Random isotopes in a harmonic hyperkagome lattice: the zero-point energy

Atoms of mass 1 on the infinite hyperkagome lattice (corner-sharing triangles in three dimensions) have one displacement x each. A site has 4 neighbours. A bond costs ½K(x_i − x_j)², with K = 1. Independently, with probability 1/4, each atom has its mass multiplied by 3.
Bound the quantum ground-state energy per atom, e, with ħ = 1.

Bounds and ranges, including those in percent, are rounded outwards (lower ends down, upper ends up). Gaps and other percentages come from the printed bounds.

Let ξ = 1 or 1/3 be the factor on an atom's inverse mass, so that ξ_k = ⟨ξᵏ⟩ = 5/6, 7/9, 41/54, 61/81, 365/486. With D the force-constant matrix in mass-weighted coordinates, e = ½ tr √D per atom. This is 0.95431 to 0.95437 if every ξ = 1, and 0.55097 to 0.55101 if every ξ = 1/3. It is jointly concave in the ξ's and, as a trace norm, jointly convex in their square roots. By Jensen's inequality, the uniform crystal with ξ = 5/6 gives e ≤ 0.8713, and that with ξ = 0.7998 ≤ ⟨√ξ⟩² gives e ≥ 0.8534. The latter is also the energy of two pure domains, up to rounding.

At most μ₀ = 1 mode per atom can have ω > 0. The moments μ_k = tr Dᵏ per atom are sums over closed walks on the atoms. Staying has the weight 4/m, and stepping along a bond −K/m. Using one atom j times brings a factor ξ_j:
μ₁ = 4ξ₁ = 10/3
μ₂ = 16ξ₂ + 4ξ₁² = 137/9
μ₃ = 64ξ₃ + 48ξ₁ξ₂ − 4ξ₁³ = 1393/18
μ₄ = 256ξ₄ + 256ξ₁ξ₃ + 132ξ₂² − 40ξ₁²ξ₂ = 33454/81
μ₅ = 1024ξ₅ + 1280ξ₁ξ₄ + 1360ξ₂ξ₃ − 80ξ₁²ξ₃ − 100ξ₁ξ₂² − 40ξ₁³ξ₂ = 183455/81

Now 2e sums ω over the modes, and μ_k sums ω²ᵏ. By Hölder's inequality, e ≤ ½√(μ₀μ₁) ≤ 0.9129 and e ≥ ½√(μ₁³/μ₂) ≥ 0.7799. Polynomials that are nonnegative for ω ≥ 0 and have no odd power beyond ω, summed over the modes, do better:
(ω − 1)²(ω − 2.5)²(ω² + 7ω + 14.75) = ω⁶ − 17ω⁴ + 138.1875ω² − 214.375ω + 92.1875 ≥ 0, so 428.75e ≤ 92.1875μ₀ + 138.1875μ₁ − 17μ₂ + μ₃, or e ≤ 0.8663.
ω(ω − 1.5)²(ω − 2.5)²(316ω³ + 2528ω² + 7201ω + 7680) = 316ω⁸ − 5597ω⁶ + 36387.25ω⁴ − 129135.9375ω² + 108000ω ≥ 0, so 216000e ≥ 129135.9375μ₁ − 36387.25μ₂ + 5597μ₃ − 316μ₄, or e ≥ 0.8295.

Such polynomials with n double roots need the moments up to μ_2n, and the best roots are Gauss nodes. The moments are exact, from an expansion in the fluctuations of ξ with the listed number of terms.
n | μ_2n/μ_(2n−1) | terms | e ≥ | e ≤ | gap/upper bound | seconds from n − 1 to n
2 | 5.34 | 86 | 0.8333 | 0.8627 | 3.4% | 0.003
3 | 5.58 | 464 | 0.8465 | 0.8570 | 1.2% | 0.005
4 | 5.70 | 2384 | 0.8510 | 0.8556 | 0.54% | 0.008
5 | 5.77 | 12047 | 0.85300 | 0.85511 | 0.25% | 0.04
6 | 5.81 | 60183 | 0.85379 | 0.85494 | 0.13% | 0.2
8 | 5.87 | 1481674 | 0.85436 | 0.85481 | 0.053% | 7
In all, 0.85436 ≤ e ≤ 0.85481.

The random mixture lies 0.09% to 0.16% above two pure domains, so zero-point motion strictly favours demixing. At other probabilities, with n = 7 or the domains for the lower bound:
probability | μ₁ | μ₂ | e ≥ | e ≤ | excess over domains
0.1 | 56/15 | 4064/225 | 0.91419 | 0.91470 | 0.01% to 0.08%
0.5 | 8/3 | 32/3 | 0.75349 | 0.75441 | 0.1% to 0.3%
0.75 | 2 | 19/3 | 0.65211 | 0.65318 | 0.03% to 0.22%
0.9 | 1.6 | 3.84 | 0.59130 (domains) | 0.59207 | at most 0.13%